Bounds on the magnetization curve of the spin-1/2 Heisenberg antiferromagnet on the stacked Cairo pentagonal lattice, J = (1, 1, 2/3, 1/2)

Spins 1/2 sit on the infinite stacked Cairo pentagonal lattice (identical layers directly above each other). Its 3D cell has six sites (A1, A2, B1 to B4), and B2(0,−1,0) is B2 shifted by (0,−1,0) cells. Each cell's 16 bonds form four symmetry classes:
class 1, J₁ = 1: A1–B1, A1–B2(0,−1,0), A1–B3, A1–B4, A2–B1(1,0,0), A2–B2, A2–B3, A2–B4(1,1,0) (in a layer, making sheets)
class 2, J₂ = 1: B1–B2, B3–B4(1,0,0) (in a layer, making dimers)
class 3, J₃ = 2/3: A1–A1(0,0,1), A2–A2(0,0,1) (between layers, making chains)
class 4, J₄ = 1/2: B1–B1(0,0,1), B2–B2(0,0,1), B3–B3(0,0,1), B4–B4(0,0,1) (between layers, making chains)
H = Σ J Sᵢ·Sⱼ − h Σ Sᶻᵢ counts each bond once, with ħ = 1. Bound the ground-state energy per site e at every h ≥ 0, and the field h* at which all spins become polarized.

Decimal bounds and ranges are rounded outwards (lower ends down, upper ends up), the cone's coefficient of sin²θ up and its highest h down. Gaps and the trial energy's size come from the rounded bounds.

Let c₁, c₂, c₃, c₄ be the mean of ⟨S·S⟩ over each class, and m that of ⟨Sᶻ⟩, which by site letter is m = (1/3)m(A) + (2/3)m(B). Then e = (4/3)c₁ + (1/3)c₂ + (2/9)c₃ + (1/3)c₄ − hm. A piece with total spin T has Tᶻ ≤ T, so any rising line under its levels, plotted against T, is an operator inequality in Tᶻ. Averaged over the piece's symmetry copies, it holds for these means in any state. S₁, S₂, … are a piece's spins as listed, and a sum of spins shares its letter with its quantum number.

The bond A1–B1 has levels −3/4, 1/4 at T = 0, 1, so c₁ ≥ max[−3/4, m(A) + m(B) − 3/4].
The bond B1–B2 likewise gives c₂ ≥ max[−3/4, 2m(B) − 3/4].
The bond A1–A1(0,0,1) likewise gives c₃ ≥ max[−3/4, 2m(A) − 3/4].
The bond B1–B1(0,0,1) likewise gives c₄ ≥ max[−3/4, 2m(B) − 3/4].
(a) On the four-arm star {A1, B1, B3, B4, B2(0,−1,0)}, K = S₂+S₃+S₄+S₅ and T = S₁+K give S₁·K = (1/2)T(T+1) − (1/2)K(K+1) − 3/8. Its lowest level for each T is −1, −3/2, 1 at T = 1/2, 3/2, 5/2, and Tᶻ averages to m(A) + 4m(B). So
  4c₁ ≥ max[−3/2, (5/2)m(A) + 10m(B) − 21/4].
(b) The four-arm star {B1, A1, B2, A2(−1,0,0), B1(0,0,1)} has the levels of (a), and Tᶻ averages to 2m(A) + 3m(B). So
  2c₁ + c₂ + c₄ ≥ max[−3/2, 5m(A) + (15/2)m(B) − 21/4].
(c) On the six-arm star {A1, B1, B3, B4, A1(0,0,1), A1(0,0,−1), B2(0,−1,0)}, K = S₂+…+S₇ and T = S₁+K give S₁·K = (1/2)T(T+1) − (1/2)K(K+1) − 3/8. Its lowest level for each T is −1, −3/2, −2, 3/2 at T = 1/2, 3/2, 5/2, 7/2, and Tᶻ averages to 3m(A) + 4m(B). So
  4c₁ + 2c₃ ≥ max[−2, (21/2)m(A) + 14m(B) − 43/4].

Minimizing e under these, with c₁ ≤ 1/4, c₂ ≤ 1/4, c₃ ≤ 1/4, c₄ ≤ 1/4, |m(A)| ≤ 1/2 and |m(B)| ≤ 1/2, gives a broken line:
h | optimal c₁, c₂, c₃, c₄ | optimal m(A), m(B) | e ≥
0 to 4/3 | −3/8, −3/8, −1/4, −3/8 | 3/16, 3/16 | −29/36 − (3/16)h
4/3 to 32/9 | −7/20, −2/5, −3/10, −2/5 | 9/40, 7/40 | −4/5 − (23/120)h
32/9 to 44/9 | −17/72, 1/18, −19/36, 1/18 | 1/9, 29/72 | −32/81 − (11/36)h
above 44/9 | 1/4, 1/4, 1/4, 1/4 | 1/2, 1/2 | 5/9 − (1/2)h
As e is concave in h, and its slope is at least −1/2, only the corners need proof, each by a positive combination of the inequalities:
  h = 0: e = (2/9)c₁ + (1/3)(2c₁ + c₂ + c₄) + (2/9)(2c₁ + c₃) ≥ −1/12 − 1/2 − 2/9 = −29/36
  h = 4/3: e = (4/9)(c₁ − m(A) − m(B)) + (1/9)(c₂ − 2m(B)) + (1/9)(c₄ − 2m(B)) + (2/9)(2c₁ + c₂ + c₄) + (2/9)(2c₁ + c₃) ≥ −1/3 − 1/12 − 1/12 − 1/3 − 2/9 = −19/18
  h = 32/9: e = (28/27)(c₁ − m(A) − m(B)) + (1/3)(c₂ − 2m(B)) + (2/27)(c₃ − 2m(A)) + (1/3)(c₄ − 2m(B)) + (4/27)(2c₁ + c₃) ≥ −7/9 − 1/4 − 1/18 − 1/4 − 4/27 = −40/27
  h = 44/9: e = (76/81)(c₁ − m(A) − m(B)) + (1/3)(c₂ − 2m(B)) + (2/9)(c₃ − 2m(A)) + (1/3)(c₄ − 2m(B)) + (4/81)(8c₁ − 5m(A) − 20m(B)) ≥ −19/27 − 1/4 − 1/6 − 1/4 − 14/27 = −17/9

Trial states give upper bounds. In the cone state the spins have azimuth 0° at A1, 90° at A2, 135° at B1, 315° at B2, 225° at B3, 225° at B4, advancing by 180°, 180° and 180° per cell along the axes, and one polar angle θ. So e ≤ −0.4579 sin²θ + (5/9) cos²θ − (1/2)h cos θ, which is least at cos θ ≈ 0.2467 h, up to 1.
State 1 has all spins up: c₁ = 1/4, c₂ = 1/4, c₃ = 1/4, c₄ = 1/4 and m = 1/2, so e ≤ 5/9 − (1/2)h.

The pieces are added one at a time below. Gaps are relative to 0.457, the size of the trial energy at h = 0. The last column is what the inequalities allow once e is at most the trial energy, before that is rounded.
h | e ≥ from bonds | with (a) | with (b) | with (c) | e ≤ | gap | m over its saturated value
0 | −1.667 | −1.167 | −0.917 | −0.806 | −0.457 (cone) | 76% | ≤ 0.58
1 | −1.667 | −1.167 | −1.042 | −0.994 | −0.519 (cone) | 104% | ≤ 0.71
2 | −1.667 | −1.250 | −1.209 | −1.184 | −0.704 (cone) | 105% | ≤ 0.82
3 | −1.667 | −1.417 | −1.417 | −1.375 | −1.012 (cone) | 79% | 0.13 to 0.93
4 | −1.667 | −1.667 | −1.667 | −1.618 | −1.444 (cone) | 38% | 0.31 to 1.00

Above h = 44/9 the lower bound equals the polarized state's energy, so h* ≤ 44/9. The cone is lower than that state up to h = 4.053. Small tilts εu, with u = 2, 2, −1, −1, −1, −1 on A1, A2, B1, B2, B3, B4 and reversed with each step along the third axis, do better. As Σ(uᵢ − uⱼ)² is 72, 0, 32 and 16 by class, they change a cell's energy by ε²/2 times hΣSᵢuᵢ² − ΣJSᵢSⱼ(uᵢ − uⱼ)² = 6h − 76/3, which is negative for h < 38/9. So 4.222 ≤ h* ≤ 4.889.